15 spin-polarized electrons on Haldane's sphere at 2l = 22 with V₁ and V₃ repulsion

N = 15 spin-polarized electrons share the 23 orbitals of one Landau level on a sphere, a finite shell with l = 11. That is the value 2l = (5/3) N − 3 of the Read–Rezayi ν = 3/5 state. With n_m the number of pairs of angular momentum 2l − m (m odd), and Haldane's pseudopotentials V_m as coefficients,
H = n₁ + 0.25 n₃.
Bound the ground-state energy E.

Bounds are rounded outwards (lower ones down, upper ones up), and the certificate's constant down. Gaps come from the printed numbers, and the shares of the excess are rounded to sum to 100%.

The 11 numbers n_m ≥ 0 sum to 105. Spread evenly over the pair states they give 21.89, the mean energy of all 490,314 states. The occupations 11000111111110000111110 of the L_z orbitals give E ≤ 19.25. An unrestricted determinant (0.1 s) gives E ≤ 18.65. The best vector in 12,346 occupation states (1 s) gives E ≤ 17.85. Gaps to the best upper bound are given as shares of the 4.04 gained below that mean.

Minimizing ⟨H⟩ over mean n_m, under conditions that every state obeys, bounds E from below. The rank-k density multipole has the square G_k = 15 + 2 Σ R_k(m) n_m ≥ 0, where the 6j symbol in R_k(m) = 23(−1)^m{11 11 22−m; 11 11 k} makes it a polynomial in x = (22 − m)(23 − m)/264 − 1: R₁ = x, R₂ = (264 x² + x − 88)/175. The eight holes form h_m = n_m − (7/23) w_m ≥ 0 pairs in a channel of w_m states, so n₁ ≥ 301/23, n₃ ≥ 273/23, n₅ ≥ 245/23 and so on.
The G_k with k ≤ 1 leave the bound at the trivial 0.
With G₁ and G₂ alone, the minimum 4.50 has n₃ ≈ 18.01, n₅ ≈ 61.58 and n₂₁ ≈ 25.40, where R₂ ≈ −0.209, −0.464, 0.977 and G₁ = G₂ = 0. Dually, with rounded multipliers, every V_m ≥ 0.1092 + 0.5167 R₁ + 0.4129 R₂, and Σ R_k n_m ≥ −7.5, so E ≥ 105·0.1092 − 7.5·0.9296 ≥ 4.49.
With G₁, …, G₃ alone, the minimum 13.87 has n₁ ≈ 0.555, n₃ ≈ 53.29, n₁₁ = 15 and n₁₃ ≈ 36.16, where R₃ ≈ −0.054, −0.455, 0.443, 0.281 and G₁ = G₂ = G₃ = 0. Dually, again with rounded multipliers, every V_m ≥ 0.2589 + 0.7142 R₁ + 0.6500 R₂ + 0.4104 R₃, so E ≥ 105·0.2589 − 7.5·1.7746 ≥ 13.87.
With G₁, …, G₄ alone, the minimum 15.77 has n₁ ≈ 14.95, n₃ ≈ 3.31, n₅ ≈ 47.59, n₁₃ ≈ 24.15 and n₁₅ ≈ 15.00, where R₄ ≈ −0.341, −0.220, 0.274, −0.435, −0.280 and G₁ = G₂ = G₃ = G₄ = 0.
With G₁, …, G₆ alone, the minimum 15.79 has n₁ ≈ 14.27, n₃ ≈ 6.10, n₅ ≈ 44.42, n₁₃ ≈ 32.76, n₁₅ ≈ 5.06 and n₂₁ ≈ 2.39, where R₆ ≈ −0.443, 0.356, −0.107, 0.038, −0.369, 0.841 and G₁ = G₂ = G₃ = G₄ = G₆ = 0.
Each row gives the bound, and the multipole that its minimum violates most, both from unrounded n_m.
conditions | E ≥ | gap | worst multipole | time
G_k, k ≤ 1 | 0.00 | 442% | G₂ = −88 | <1 ms
G_k, k ≤ 2 | 4.50 | 330% | G₃ = −80 | <1 ms
G_k, k ≤ 3 | 13.87 | 99% | G₄ = −49 | <1 ms
G_k, k ≤ 4 | 15.77 | 51% | G₇ = −33 | <1 ms
G_k, k ≤ 5 | 15.77 | 51% | G₇ = −33 | <1 ms
G_k, k ≤ 6 | 15.79 | 51% | G₇ = −41 | <1 ms
G_k, k ≤ 8 | 16.15 | 42% | G₁₄ = −18 | 2 ms
G_k, k ≤ 10 | 16.15 | 42% | G₁₄ = −18 | 2 ms
G_k, k ≤ 12 | 16.25 | 40% | G₁₃ = −5.8 | 3 ms
G_k, k ≤ 16 | 16.39 | 36% | G₁₉ = −4.7 | 4 ms
G_k, k ≤ 20 | 16.41 | 36% | all ≥ 0 | 7 ms
all G_k, holes | 16.92 | 23% | all ≥ 0 | 10 ms

A rounded certificate for the full linear program subtracts
0.261 G₁ + 0.2265 G₂ + 0.0988 G₃ + 0.033 G₁₂ + 0.0339 G₁₃ + 0.0268 G₁₄ + 0.2361 h₁ + 0.0304 h₉ + 0.0449 h₁₉ + 0.0218 h₂₁
from H, leaving the constant −6.74480 and pair energies ≥ 0.22522. So E ≥ 105·0.22522 − 6.74480 ≥ 16.90. The best trial state's excess of 0.95 over that sits, by unrounded values, in G₃ (24%), G₂ (16%), G₁₃ (14%), G₁₂ (13%), G₁₄ (12%) and h₉ (7%), with the other 14% in smaller terms. The unrounded certificate, which isn't printed, proves the stronger 16.92.

For cubic O, O†O + OO† has no three-body part, so it constrains the n_m too. Its positivity for O = a†a†a† (T1: 29 blocks up to 4×4, 50 ms) leaves the bound as it is. Adding O = a†a†a (T2: 33 blocks up to 11×11, 0.1 s) gives 17.58 (gap 6.7%). In all, 17.58 ≤ E ≤ 17.85, with the lower bound from the run with T2, whose own certificate isn't printed.

The mean n_m for m ≤ 19 at each optimum, and the structure factor from all the unrounded n_m (uncertified):
m | x | spread evenly | linear program | + T1, T2 | best trial
1 | 0.75 | 17.85 | 13.09 | 13.09 | 13.21
3 | 0.44 | 16.19 | 15.36 | 17.97 | 18.54
5 | 0.16 | 14.53 | 24.09 | 18.27 | 16.64
7 | −0.09 | 12.87 | 10.15 | 12.18 | 12.74
9 | −0.31 | 11.21 | 8.22 | 9.68 | 10.51
11 | −0.50 | 9.55 | 7.68 | 9.08 | 9.37
13 | −0.66 | 7.89 | 9.34 | 8.98 | 8.33
15 | −0.79 | 6.23 | 9.73 | 7.01 | 6.82
17 | −0.89 | 4.57 | 4.31 | 5.19 | 4.85
19 | −0.95 | 2.91 | 2.13 | 2.58 | 2.85
G_k/15 for k = 1, …, 12, linear program: 0, 0, 0, 0.55, 1.57, 0.23, 0.10, 0.54, 0.63, 0.93, 0.39, 0.
+ T1, T2: 0.00, 0.04, 0.12, 0.49, 1.09, 0.56, 0.47, 0.48, 0.51, 0.42, 0.33, 0.22.
Best trial: 0.01, 0.04, 0.15, 0.52, 0.90, 0.65, 0.56, 0.48, 0.42, 0.36, 0.29, 0.25.

With the same H and other fluxes:
2l | E ≥ | E ≤
20 | 20.73 | 20.94
21 | 19.12 | 19.40
22 | 17.58 | 17.85
23 | 16.16 | 16.59
The cusp E(21) + E(23) − 2E(22) lies between −0.42 and 0.83, which leaves its sign open.